Two bosons in a one-dimensional trap with a point barrier

Two identical bosons A of mass 1 move on a continuous line, each in a harmonic trap with ħ = ω = 1, at whose centre sits a fixed point barrier B. Pairs repel by gδ(x − x′), with g(AA) = 2 and g(AB) = 2. E is the lowest level of odd parity.

Bounds are rounded outwards (lower ones down, upper ones up). Gaps come from the printed numbers.

In mass-scaled coordinates this is a plane oscillator, where a pair of reduced mass μ makes a δ line of strength γ = g√μ: 2√(1/2) = 1.4142 for AA and 2√1 = 2.0000 for AB. Each ordering fills a wedge of angle φ, with cos²φ = (1/2) × 1/1² = 1/2 (45.00°) for AAB and φ = 90° for ABA. Free levels are 2, 4, 4, 6, 6, 6, 8, 8, …, and hard cores on all three pairs give 1 + 180°/45.00° in AAB, so 2 ≤ E ≤ 5.

In the free state with (1, 0) quanta along and across AA, √π V = 1.4142 + 2 × 2.0000 × 1/2 ≈ 3.414, so first order estimates 2 + 3.414/√π = 3.926.

Weinstein weakens each line by letting it act on only n Hermite modes. With G their free resolvent, each negative eigenvalue of 1/γ + G(ε) is a level lifted above ε. Take ε = 3.17 and the mode x exp(−x²/2), which leaves 1.67 for the motion across. On one line G = Γ(−0.585)/2Γ(−0.085) = 0.1469. Between lines whose directions differ by θ, √π G = Σⱼ C(2j, j) 4⁻ʲ cos²ʲ⁻¹θ (cos²θ − 2j sin²θ)/(2j + 2 − ε):
AA and AB, θ = 45.00°: √(1/2) × [−1/1.17 − (1/4)/0.83 − (9/32)/2.83 − (25/128)/4.83 − (245/2048)/6.83 + …], so the whole series gives G = −0.5297
AB and the other AB, θ = 180° − 90.00°: G = 0 at a right angle.
On AA and the normalized sum of the AB modes (whose coupling to AA gains √2), 1/γ + G = [[0.7071 + 0.1469, −0.7491], [−0.7491, 0.5000 + 0.1469 + 0]], with eigenvalues −0.0058 and 1.51. Of one free level under 3.17, none can stay, so E ≥ 3.17. At 3.22, [[0.898, −0.742], [−0.742, 0.691]] lifts zero of one, too few.

Rayleigh–Ritz with polynomials in each wedge's polar coordinates gives upper bounds. Gaps are relative to the shift from 2, about 1.28.
n | trial functions | lower | upper | gap | time
1 | 4 | 3.17 | 3.57 | 31% | 80 ms
2 | 12 | 3.276 | 3.288 | 0.94% | 80 ms
4 | 40 | 3.28172 | 3.28227 | 0.043% | 0.097 s
8 | 84 | 3.282195 | 3.282264 | 0.0054% | 0.14 s
16 | 180 | 3.2822536 | 3.2822636 | 0.00078% | 0.27 s
32 | 288 | 3.2822619 | 3.2822636 | 0.00013% | 0.47 s
So 3.2822619 ≤ E ≤ 3.2822636. Eight modes give 2.583 without AA (whose trial ⟨V⟩ is 0.428) and 2.487 without AB (whose trial ⟨V⟩ is 0.389).

The same methods enclose the other low levels of this symmetry.
level | free | bounds (lower at n = 8) | all cores hard
second | 4 | [4.615263, 4.615264] | 1 + 360°/90.00° ≈ 5.000 in ABA
third | 4 | [5.16394, 5.16421] | 3 + 180°/45.00° ≈ 7.000 in AAB
fourth | 6 | [6.562275, 6.562276] | 3 + 360°/90.00° ≈ 7.000 in ABA
fifth | 6 | [6.956007, 6.956008] | 5 + 180°/45.00° ≈ 9.000 in AAB
sixth | 6 | [7.07597, 7.07664] | 1 + 360°/45.00° ≈ 9.000 in AAB

Scaling all couplings:
g(AA), g(AB) | lower at n = 16 | upper
0.2, 0.2 | 2.1842503 | 2.1842505
1, 1 | 2.7772900 | 2.7772939
4, 4 | 3.858722 | 3.858734
20, 20 | 4.7169756 | 4.7169769